Sturmian bounds for He₂H⁴⁺ as a bent triatomic

Nuclei 1–3, of charges 2, 1, 2, are fixed in the xy plane with R₁₂ = 4, R₂₃ = 4 and an angle of 45° at 2, which the x axis bisects. An electron in ℝ³, at distances r₁, r₂, r₃ from them, has H = −½Δ − 2/r₁ − 1/r₂ − 2/r₃ in atomic units. We enclose its ground energy E.

Bounds are rounded outwards (lower ones down, upper ones up), and the ratios Mv/v up for E's lower bound and down for its upper one. Gaps and percentages of −E come from the printed bounds.

The point group C₂v makes the sites within {1,3} equivalent. The table gives the distances Rᵢⱼ, the potential of the other charges Zⱼ, and ⟨H⟩ (rounded up) in each nucleus's own 1s orbital. Distances, overlaps and matrices are shown rounded, but used unrounded.
site | to 1 | to 2 | to 3 | Σ Zⱼ/Rᵢⱼ | 1s energy
1 | 0 | 4 | 3.06 | 0.903 | −2.90
2 | 4 | 0 | 4 | 1.00 | −1.49
Site 1 gives E ≤ −2.90, and merging all 5 units of charge gives E ≥ −12.5.

In the inner product of −½Δ + k²/2, k/rᵢ = Σₙ Pᵢₙ/n, where Pᵢₙ projects on the n² Sturmians of shell n about site i (hydrogen orbitals, all with exponent k). So H ≥ −k²/2 exactly when K = Σ ZᵢPᵢₙ/n is at most k (Birman–Schwinger). Past shell N, replacing 1/n by 1/(N+1) raises K and gives a lower bound on E, while replacing it by 0 gives an upper bound. As Σₙ Pᵢₙ = 1, either leaves a finite matrix.

For N = 1, K ≤ 2.5 + ½Σ ZᵢPᵢ₁, and that sum's nonzero eigenvalues are those of Mᵢⱼ = S(Rᵢⱼ)Zⱼ, with the overlap S(R) = (1+kR)e^(−kR). For a positive v, the top one lies between the least and greatest (Mv)ᵢ/vᵢ (Collatz–Wielandt). At k = 3.55, S(3.06) = 0.00023 and the rest are under 0.0005. With v = 1 the greatest ratio is 2.001. So K ≤ 2.5 + 2.001/2 ≤ 3.55, and E ≥ −6.30125.
For the upper bound, K ≥ Σ ZᵢPᵢ₁. At k = 2, S(3.06) = 0.016 and S(4) = 0.0030. With v = 1 on {1,3} alone the least ratio is 2.031. So K reaches 2.031 ≥ 2, and E ≤ −2.

More shells, with k tuned, give these bounds in interval arithmetic. Only functions invariant under C₂v are needed, as the ground state is positive.
N | functions | tail 5/(N+1) | lower | upper | gap/(−E) | time
1 | 2 | 5/2 | −6.13 | −2.05 | 139% | 30 ms
2 | 7 | 5/3 | −4.51 | −2.08 | 83% | 20 ms
3 | 17 | 5/4 | −3.80 | −2.24 | 53% | 30 ms
4 | 33 | 1 | −3.42 | −2.44 | 33% | 30 ms
6 | 90 | 5/7 | −3.13 | −2.73 | 14% | 40 ms
8 | 190 | 5/9 | −3.04 | −2.83 | 7.2% | 90 ms
12 | 567 | 5/13 | −2.980 | −2.908 | 2.5% | 0.8 s
16 | 1260 | 5/17 | −2.965 | −2.929 | 1.2% | 4.5 s
18 | 1755 | 5/19 | −2.961 | −2.934 | 0.92% | 10 s
From N = 12 to 18 the gap falls like N^−2.4. The upper bound passes site 1's −2.90 by N = 12. An uncertified Ritz calculation in 183 Gaussians gives −2.950.

A cut only misprices the weight beyond it. Here, uncertified, are the N = 18 trial state's weights ⟨Pᵢₙ⟩ in percent, the Gaussians' ⟨1/rᵢ⟩ = −∂E/∂Zᵢ, and the same derivative of the N = 2 lower bound.
site | n=1 | 2 | 3 | 4 | 5 | 6 | 7 | 8 | n>8 | ⟨1/rᵢ⟩ | at N=2
1 | 47.3 | 3.9 | 3.0 | 7.5 | 11.1 | 7.5 | 4.2 | 3.2 | 12.3 | 1.13 | 1.99
2 | <0.1 | <0.1 | 0.6 | 3.7 | 12.6 | 20.0 | 13.6 | 8.0 | 41.5 | 0.254 | 0.996
So ⟨−½Δ⟩ ≈ −2.950 + 4×1.13 + 0.254 ≈ 1.8. Cutting only some sites from 12 shells to 2 drops the lower bound from −2.980 to −3.849 for {1,3} (30% of −E) and −3.434 for {2} (15%).

Multiplying every length by t, at N = 12, with the nuclear repulsion U ≥ 2.306/t:
t | E | gap/(−E) | E + U at least
0.25 | [−6.0315, −6.0246] | 0.11% | 3.19
0.5 | [−4.142, −4.124] | 0.44% | 0.470
0.75 | [−3.358, −3.318] | 1.2% | −0.284
1 | [−2.980, −2.908] | 2.5% | −0.674
1.25 | [−2.79, −2.67] | 4.5% | −0.946
1.5 | [−2.68, −2.51] | 6.8% | −1.15
2 | [−2.56, −2.31] | 11% | −1.41